Ising network of five spins with a mode that reaches three spins

With Pauli matrices X, Y, Z, and no cut-off on the quanta, whose energy is the unit,
H = h + a†a + gV(a + a†), g = 0.5,
h = X₁ + X₂ + X₃ + X₄ + X₅ + Z₁Z₂ + Z₁Z₄ + Z₂Z₃ + Z₂Z₄ + Z₂Z₅ + Z₃Z₄ + Z₄Z₅,
V = Z₁ + Z₃ + Z₄.
Enclose the lowest energy E.

Bounds are rounded outwards (lower ones down, upper ones up). Gaps come from the printed numbers.

h has the lowest level −6.503. With |A|² = A†A, dropping |a + gV|² leaves h − 0.25V² ≥ −7.035, where
V² = 3 + 2(Z₁Z₃ + Z₁Z₄ + Z₃Z₄).
The bound ignores the commutators
C = [h, V] = −2i(Y₁ + Y₃ + Y₄),
D = [V, C] = −4(X₁ + X₃ + X₄),
C†C = 12 + 8(Y₁Y₃ + Y₁Y₄ + Y₃Y₄).

Eigenstates have ⟨[H, Va]⟩ = ⟨(C − V)a − gV²⟩ = 0. Adding cg times this and its adjoint turns the square into |a + g(1 − c)V − gcC|², and leaves h − g²[(1 + c²)V² − c(1 − c)D + c²C†C]. Its lowest level, a lower bound on E for any c, is at least −6.873 at c = 0.1, −6.841 at 0.15, −6.841 at 0.2, −6.873 at 0.25 and −6.939 at 0.3 (near the best of eleven values tried, 9 ms in all). For c = 0.2 the operator is
h − 0.26V² + 0.04D − 0.01C†C = −0.9 + 0.84(X₁ + X₃ + X₄) + X₂ + X₅ + Z₁Z₂ + Z₂Z₃ + Z₂Z₄ + Z₂Z₅ + Z₄Z₅ − 0.08(Y₁Y₃ + Y₁Y₄ + Y₃Y₄) − 0.52Z₁Z₃ + 0.48(Z₁Z₄ + Z₃Z₄).

The adiabatic bound works with the coordinate q = (a + a†)/2 instead. The zero-point energy of an oscillator of frequency κ gives a†a ≥ (1 − κ²)q² − (1 − κ)/2, and what is left can be minimized at each q. The lowest level of h + qV is concave in q, so it lies above its chords, and its slope is at most 3 in size. At q = 0, ±0.25, …, ±1.75 it is at least −6.503, −6.618, −6.843, −7.114, −7.424, −7.781, −8.196, −8.676. With κ = 0.45 the worst piece is −6.301 − 1.084q + 0.7975q² − 0.275, at q ≈ 0.680, so E ≥ −6.945. A finer and wider grid gives −6.941 at κ = 0.45, and a coherent state at q = 0.5 gives E ≤ −6.592.

Ritz gives −6.677 with 1 quantum, −6.719 with 2, −6.7343 with 4 and −6.7353440 with 8. From below, E ≥ x if every 32×32 pivot Fₙ = h + n − x − (n + 1)g²VFₙ₊₁⁻¹V is positive, where a completed square shows Fₙ ≥ n/2 for large n. With that and Ritz at 21 quanta, E is in [−6.7353456, −6.7353455] (40 ms). Relative to the shift from h's level (≈ 0.232) the gaps are 129% (square), 46% (commutator) and 89% (adiabatic).

uncertified means | h | V² | D | C†C
lowest level at c = 0 | −6.35 | 2.75 | 9.09 | 12.60
at c = 0.2 | −6.40 | 2.49 | 8.35 | 13.23
Ritz state, with ⟨a†a⟩ ≈ 0.22 | −6.34 | 2.21 | 7.68 | 14.61

As g varies, with the lower bounds on the left:
g | square | commutator (c) | adiabatic (κ) | E | coherent state
0.125 | −6.530 | −6.520 (0.15) | −6.539 (0.94) | [−6.515, −6.514] | −6.502
0.25 | −6.615 | −6.573 (0.15) | −6.629 (0.8) | [−6.552, −6.551] | −6.502
0.375 | −6.770 | −6.671 (0.15) | −6.762 (0.65) | [−6.620, −6.619] | −6.510
0.5 | −7.035 | −6.841 (0.2) | −6.941 (0.45) | [−6.736, −6.735] | −6.592
0.75 | −8.378 | −8.049 (0.15) | −8.273 (0.05) | [−7.850, −7.849] | −7.786
1 | −11.672 | −11.541 (0.05) | −11.947 (0.05) | [−11.460, −11.459] | −11.446